Ground state of 12 particles with the logarithmic repulsion −ln r on an oblate spheroid

12 identical classical particles lie on the spheroid ρ² + (z/0.25)² = 1 (ρ is the distance from the z axis). Each of the 66 pairs adds v = −ln r, with r the straight-line distance. Enclose the lowest energy E₀ over all configurations.

Bounds are rounded outwards (lower ones down, upper ones up). Gaps come from the printed bounds.

The tangent in r² at r = 1.48 gives v ≥ 0.10795 − 0.22827r² (rounded outwards). All points lie in a ball of squared radius 1, so Σ_pairs r² ≤ 144, and E₀ ≥ −25.8. A regular 12-gon at ρ = 1 has the distances 0.518, 1, 1.414, 1.732, 1.932, 2. Unrounded, they give v = 0.6585, 0, −0.3466, −0.5493, −0.6585, −0.6931, so E₀ ≤ −14.9094.

The best of 600 numerical descents (point group D12h), with its particles grouped by place on the meridian, and with distances and energies from the unrounded positions:
particles | ρ | z | azimuths φ (°) | nearest r | Σv within
12 | 1 | 0 | 0 30 60 90 120 150 180 210 240 270 300 330 | 0.518 | −14.9094
The total, verified and rounded up, gives E₀ ≤ −14.9094.

Let K(x, x′) = Σ_m K_m(s, s′) cos m(φ − φ′), s being the place on the meridian. If each K_m is a positive semidefinite form in a few functions of s, then Σ_ij K, with i = j included, is a sum of squares. Subtracting it and sharing the one-body terms among the pairs gives E₀ ≥ 66 min [v − 2K(x, x′) + W(x) + W(x′)] with W = −K(x, x)/11. With functions adapted to the trial configuration above, a semidefinite program picks K at sampled positions, and the minimum is then bounded rigorously on small cells that cover all positions. Its dual, the relaxed optimum, is a pair distribution that no configuration need have. The table gives its (uncertified) particle count and mean z. Gaps are relative to 12a|v′(a)| = 12.0, with a = 0.518 the median nearest distance.
functions for m = 0, 1, … | relaxed optimum | lower bound | gap | seconds
2 1 1 1 | 12 at ≈0 | −17.50 | 22% | 5.9
4 2 1 1 1 1 | 12 at ≈0 | −15.618 | 5.9% | 6.6
6 3 3 3 1 1 1 1 | 12 at ≈0 | −15.068 | 1.3% | 8.9
8 6 5 4 3 3 2 1 1 1 1 | 12 at ≈0 | −14.9116 | 0.018% | 7.4

A harmonic costs nothing on a thin ring where its own sum vanishes. On the trial's largest row, the unrounded angles give Σ_ij cos m(φ − φ′) = 0 for m = 1 to 10. Most of the best kernel's gap of 0.0022 is lost in passing from sampled positions to whole cells.

In all, −14.9116 ≤ E₀ ≤ −14.9094, a gap of 0.018% against the tangent's 91%.